CH₃ torsion in methylphosphine: the A–E splitting

The CH₃ group of methylphosphine (SMILES CP) turns about its C–P bond. In cm⁻¹, on 2π-periodic functions,

H = −9.56 d²/dφ² + V, V = 706(1 − cos 3φ)/2 − 6(1 − cos 6φ)/2.

V was fitted to MP2/def2-TZVPP energies along a relaxed scan, and F = 9.56 comes from the reduced moment of inertia; the rounded numbers define H.

H mixes the waves exp(imφ) only within a class of m modulo 3. Let E_A and E_E be the lowest levels for m ≡ 0 and m ≡ 1, and bound δ = E_E − E_A. All claims are about this model, not about experiment.

Bounds, including derived ones, are rounded outwards (lower ones down, upper ones up). Widths, ratios and the difference of two Ritz values come from the printed numbers.

With c = cos 3φ, V = 347 − 353c + 6c² ≥ 0. The positive function exp(bc) has local energy Hψ/ψ = V + 86.04(bc − b²(1 − c²)). At b = 1.3 that is 201.5924 − 241.148c + 151.4076c², least at c = 0.796, so by Barta's inequality both levels are at least 105.5.

In plane waves the diagonal is 9.56m² + 350, and m is coupled to m ± 3 by −176.5 and to m ± 6 by 1.5. For E_E keep the 5 waves m = −5, −2, 1, 4, 7, whose diagonal entries are 589, 388.24, 359.56, 502.96, 818.44. The lowest eigenvector of this block is about (0.219, 0.590, 0.687, 0.353, 0.087), and gives E_E ≤ 118.06.

Since V ≥ 0 and E_E ≤ 118.1, on the omitted waves H − E_E is at least the diagonal matrix 9.56m² − 118.1, which is 493.74 at m = −8, 837.9 at m = 10, 1038.66 at m = −11 and 1497.54 at m = 13, and larger beyond. Eliminating them (a Schur complement) therefore takes at most Σₘ H_am H_mb/(9.56m² − 118.1) from the block, as a matrix in a and b. The corners lose 176.5²/493.74 + 1.5²/1038.66 = 63.097 at m = −5 and 176.5²/837.9 + 1.5²/1497.54 = 37.180 at m = 7; the off-diagonal entries beside them lose −0.536 and −0.316, and the diagonal loses 0.00456 at m = −2 and 0.00269 at m = 4. With 114.44 subtracted from its diagonal, the lowered block has the positive pivots 411.5, 198.5, 89.35, 45.08, 1.0. So E_E ≥ 114.44.

Keeping more waves of least |m| in each class gives:

waves | E_A | E_E | δ | width/final δ | time
1 | ≤ 350.0 | ≤ 359.6 | no bound | – | 1 ms
3 | [67, 141] | [−37, 146] | [−178, 79] | 13000 | 7 ms
5 | [115.25, 117.25] | [114.44, 118.06] | [−2.9, 2.9] | 290 | 20 ms
7 | [115.957, 115.988] | [115.966, 116.037] | [−0.03, 0.08] | 5.5 | 30 ms
9 | [115.96352, 115.96372] | [115.98346, 115.98405] | [0.01974, 0.02053] | 0.039 | 50 ms
11 | [115.96355162, 115.96355219] | [115.9835600, 115.9835623] | [0.0200078, 0.0200107] | 0.00014 | 80 ms
13 | [115.96355168, 115.96355169] | [115.98356030, 115.98356032] | [0.02000861, 0.02000864] | 1.5×10⁻⁶ | 90 ms

With 1 wave the omitted floor, 86.04 at |m| = 3, is not above the rounded upper bound 350, so E_A has no Schur bound. Barta's bound misses E_A by 10, or 500 times δ, and the Schur bound overtakes it with 5 waves. The two levels' brackets separate with 9 waves. The difference of two Ritz values is no bound: with 7 waves it is 0.049. For methylphosphine the splitting is 599.84 to 599.85 MHz, 0.00209 of the free rotor's value 9.56 cm⁻¹.

Changing one thing at a time:

change | waves | E_A | δ | lower end/0.02000861
CD₃ (F = 6.93) | 13 | [99.432, 99.433] | [0.002559, 0.002560] | 0.128
CT₃ (F = 6.05) | 15 | [93.144, 93.145] | [0.0009707, 0.0009708] | 0.0485
cos 6φ term dropped | 13 | [117.56, 117.57] | [0.0193917, 0.0193918] | 0.969
coefficient 706 lowered to 600 | 11 | [106.19, 106.20] | [0.04301, 0.04302] | 2.15
coefficient 706 raised to 810 | 13 | [124.83, 124.84] | [0.009875, 0.009876] | 0.494

Without the term in cos 6φ H is Mathieu's operator with q = 706/86.04 ≈ 8.20549. The deep-well formula 516.24·√(2/π)·q^(3/4)·exp(−4√q) gives 0.02110, which is 1.09 times the certified 0.0193917.

Gaps and ratios use the printed bounds unless stated. Intermediate decimals and uncertified values are each rounded from full precision. The final splitting is the row with 13 waves.